Random isotopes in a harmonic chain: the zero-point energy

Atoms of mass 1 on the infinite chain have one displacement x each. A site has 2 neighbours. A bond costs ½K(x_i − x_j)², with K = 1, and each site has a tether ½x². Independently, with probability 3/4, each atom has its mass multiplied by 2.
Bound the quantum ground-state energy per atom, e, with ħ = 1.

Bounds and ranges, including those in percent, are rounded outwards (lower ends down, upper ends up). Gaps and other percentages come from the printed bounds.

Let ξ = 1 or 1/2 be the factor on an atom's inverse mass, so that ξ_k = ⟨ξᵏ⟩ = 5/8, 7/16, 11/32, 19/64, 35/128. With D the force-constant matrix in mass-weighted coordinates, e = ½ tr √D per atom. This is 0.838804 to 0.838805 if every ξ = 1, and 0.593124 to 0.593125 if every ξ = 1/2. It is jointly concave in the ξ's and, as a trace norm, jointly convex in their square roots. By Jensen's inequality, the uniform crystal with ξ = 5/8 gives e ≤ 0.66314, and that with ξ = 0.6089 ≤ ⟨√ξ⟩² gives e ≥ 0.65453. The latter is also the energy of two pure domains, up to rounding.

At most μ₀ = 1 mode per atom can have ω > 0. The moments μ_k = tr Dᵏ per atom are sums over closed walks on the atoms. Staying has the weight 3/m, and stepping along a bond −K/m. Using one atom j times brings a factor ξ_j:
μ₁ = 3ξ₁ = 15/8
μ₂ = 9ξ₂ + 2ξ₁² = 151/32
μ₃ = 27ξ₃ + 18ξ₁ξ₂ = 909/64
μ₄ = 81ξ₄ + 72ξ₁ξ₃ + 38ξ₂² + 4ξ₁²ξ₂ = 12153/256
μ₅ = 243ξ₅ + 270ξ₁ξ₄ + 300ξ₂ξ₃ + 30ξ₁²ξ₃ + 30ξ₁ξ₂² = 43335/256

Now 2e sums ω over the modes, and μ_k sums ω²ᵏ. By Hölder's inequality, e ≤ ½√(μ₀μ₁) ≤ 0.6847 and e ≥ ½√(μ₁³/μ₂) ≥ 0.5909. Polynomials that are nonnegative for ω ≥ 0 and have no odd power beyond ω, summed over the modes, do better:
(ω − 1)²(ω − 2)²(ω² + 6ω + 11) = ω⁶ − 12ω⁴ + 75ω² − 108ω + 44 ≥ 0, so 216e ≤ 44μ₀ + 75μ₁ − 12μ₂ + μ₃, or e ≤ 0.6584.
ω(ω − 1.5)²(ω − 2)²(244ω³ + 1708ω² + 4309ω + 4116) = 244ω⁸ − 3194ω⁶ + 16155.25ω⁴ − 47655ω² + 37044ω ≥ 0, so 74088e ≥ 47655μ₁ − 16155.25μ₂ + 3194μ₃ − 244μ₄, or e ≥ 0.6330.

Such polynomials with n double roots need the moments up to μ_2n, and the best roots are Gauss nodes. The moments are exact, from an expansion in the fluctuations of ξ with the listed number of terms.
n | μ_2n/μ_(2n−1) | terms | e ≥ | e ≤ | gap/upper bound | seconds from n − 1 to n
2 | 3.34 | 66 | 0.6417 | 0.6576 | 2.4% | 0.003
3 | 3.72 | 182 | 0.6517 | 0.6552 | 0.53% | 0.003
4 | 3.92 | 458 | 0.65415 | 0.65488 | 0.11% | 0.004
5 | 4.05 | 1052 | 0.654665 | 0.654824 | 0.024% | 0.007
6 | 4.15 | 2352 | 0.654776 | 0.654817 | 0.0063% | 0.01
7 | 4.23 | 5048 | 0.654806 | 0.654815 | 0.0014% | 0.02
In all, 0.654806 ≤ e ≤ 0.654815.

The random mixture lies 0.039% to 0.042% above two pure domains, so zero-point motion strictly favours demixing. At other probabilities, with n = 15:
probability | μ₁ | μ₂ | e ≥ | e ≤ | excess over domains
0.1 | 2.85 | 10.13 | 0.814367 | 0.814368 | 0.015% to 0.017%
0.25 | 2.625 | 8.84375 | 0.777656 | 0.777657 | 0.034% to 0.036%
0.5 | 2.25 | 6.75 | 0.716324 | 0.716325 | 0.050% to 0.051%
0.9 | 1.65 | 3.53 | 0.617821 | 0.617822 | 0.020% to 0.022%